Squares of differential operators for a quartic dispersion

(a) On the line, with p = −i d/dx, let H = p⁴ + (1/2)px²p + (1/2)x⁴. Enclose E₀, the infimum of ⟨H⟩.
(b) As in (a), with H = p⁴ + (1/2)px²p + 2x⁴.

Bounds are rounded outwards (lower ones down, upper ones up). Gaps and percentages come from the rounded numbers as printed.

(a) H is real, so take ψ real. Products are reduced by parts: ∫fψψ′ = −½∫f′ψ², ∫fψ′ψ″ = −½∫f′ψ′² and ∫fψψ″ = ∫(½f″ψ² − fψ′²).

The squares
  ‖ψ″ − (1/4)x²ψ + (3/5)ψ‖² = ⟨p⁴ + (1/2)px²p − (6/5)p² + (1/16)x⁴ − (3/10)x² − 7/50⟩
  (7/16)‖x²ψ − (4/7)ψ‖² = ⟨(7/16)x⁴ − (1/2)x² + 1/7⟩
  (6/5)‖ψ′ + (19/24)xψ‖² = ⟨(6/5)p² + (361/480)x² − 19/20⟩
  (23/480)‖xψ‖² = ⟨(23/480)x²⟩
add up to ⟨H − 663/700⟩, so E₀ ≥ 663/700 > 0.947.

Mixing xψ′ into the squares does better:
  ‖ψ″ + (7/10)x²ψ + (41/30)xψ′ + (2/3)ψ‖² = ⟨p⁴ + (421/900)px²p − (27/10)p² + (49/100)x⁴ − (581/300)x² + 14/15⟩
  (1/100)‖x²ψ + xψ′‖² = ⟨(1/100)px²p + (1/100)x⁴ − (3/100)x²⟩
  (1/45)‖xψ′ + ψ‖² = ⟨(1/45)px²p⟩
  (27/10)‖ψ′ + (23/27)xψ‖² = ⟨(27/10)p² + (529/270)x² − 23/10⟩
  (1/135)‖xψ‖² = ⟨(1/135)x²⟩
These add up to ⟨H − 41/30⟩, so E₀ ≥ 41/30 > 1.366.

The state e^(−2x²/5) has ⟨p⁴⟩ = 12/25, ⟨px²p⟩ = 3/4 and ⟨x⁴⟩ = 75/64, so E₀ ≤ 12/25 + 3/8 + 75/128 = 4611/3200 < 1.441.

The state (1 + x²/4)e^(−5x²/8) has ⟨p⁴⟩ = 1475/2624, ⟨px²p⟩ = 131/164 and ⟨x⁴⟩ = 188/205, so E₀ ≤ 1475/2624 + 131/328 + 94/205 = 18631/13120 < 1.421.

So 1.366 ≤ E₀ ≤ 1.421, a gap of 4.7% of the height above the least value of H's Weyl symbol (1.16). Numerically (uncertified) E₀ ≈ 1.4089. On the same scale the lower bounds 0.947 and 1.366 miss it by 40% and 3.7%, and the upper bounds 1.441 and 1.421 by 2.8% and 1.0%.

(b) The squares
  ‖ψ″ − (1/4)x²ψ + (3/4)ψ‖² = ⟨p⁴ + (1/2)px²p − (3/2)p² + (1/16)x⁴ − (3/8)x² + 1/16⟩
  (31/16)‖x²ψ − (9/31)ψ‖² = ⟨(31/16)x⁴ − (9/8)x² + 81/496⟩
  (3/2)‖ψ′ + xψ‖² = ⟨(3/2)p² + (3/2)x² − 3/2⟩
add up to ⟨H − 79/62⟩, so E₀ ≥ 79/62 > 1.274.

Mixing xψ′ into the squares does better:
  ‖ψ″ + (7/5)x²ψ + (9/5)xψ′ + (9/10)ψ‖² = ⟨p⁴ + (11/25)px²p − (18/5)p² + (49/25)x⁴ − (126/25)x² + 199/100⟩
  (1/25)‖x²ψ + (3/4)xψ′ − (1/4)ψ‖² = ⟨(9/400)px²p + (1/25)x⁴ − (11/100)x² + 1/100⟩
  (3/80)‖xψ′ + ψ‖² = ⟨(3/80)px²p⟩
  (18/5)‖ψ′ + (43/36)xψ‖² = ⟨(18/5)p² + (1849/360)x² − 43/10⟩
  (1/72)‖xψ‖² = ⟨(1/72)x²⟩
These add up to ⟨H − 23/10⟩, so E₀ ≥ 23/10 = 2.3.

The state e^(−5x²/8) has ⟨p⁴⟩ = 75/64, ⟨px²p⟩ = 3/4 and ⟨x⁴⟩ = 12/25, so E₀ ≤ 75/64 + 3/8 + 24/25 = 4011/1600 < 2.507.

The state (1 + x²/3)e^(−5x²/6) has ⟨p⁴⟩ = 1475/1476, ⟨px²p⟩ = 131/164 and ⟨x⁴⟩ = 423/820, so E₀ ≤ 1475/1476 + 131/328 + 423/410 = 35873/14760 < 2.431.

So 2.300 ≤ E₀ ≤ 2.431, a gap of 6.1% of the height above the least value of H's Weyl symbol (2.15). Numerically (uncertified) E₀ ≈ 2.4041. On the same scale the lower bounds 1.274 and 2.300 miss it by 53% and 4.8%, and the upper bounds 2.507 and 2.431 by 4.8% and 1.3%.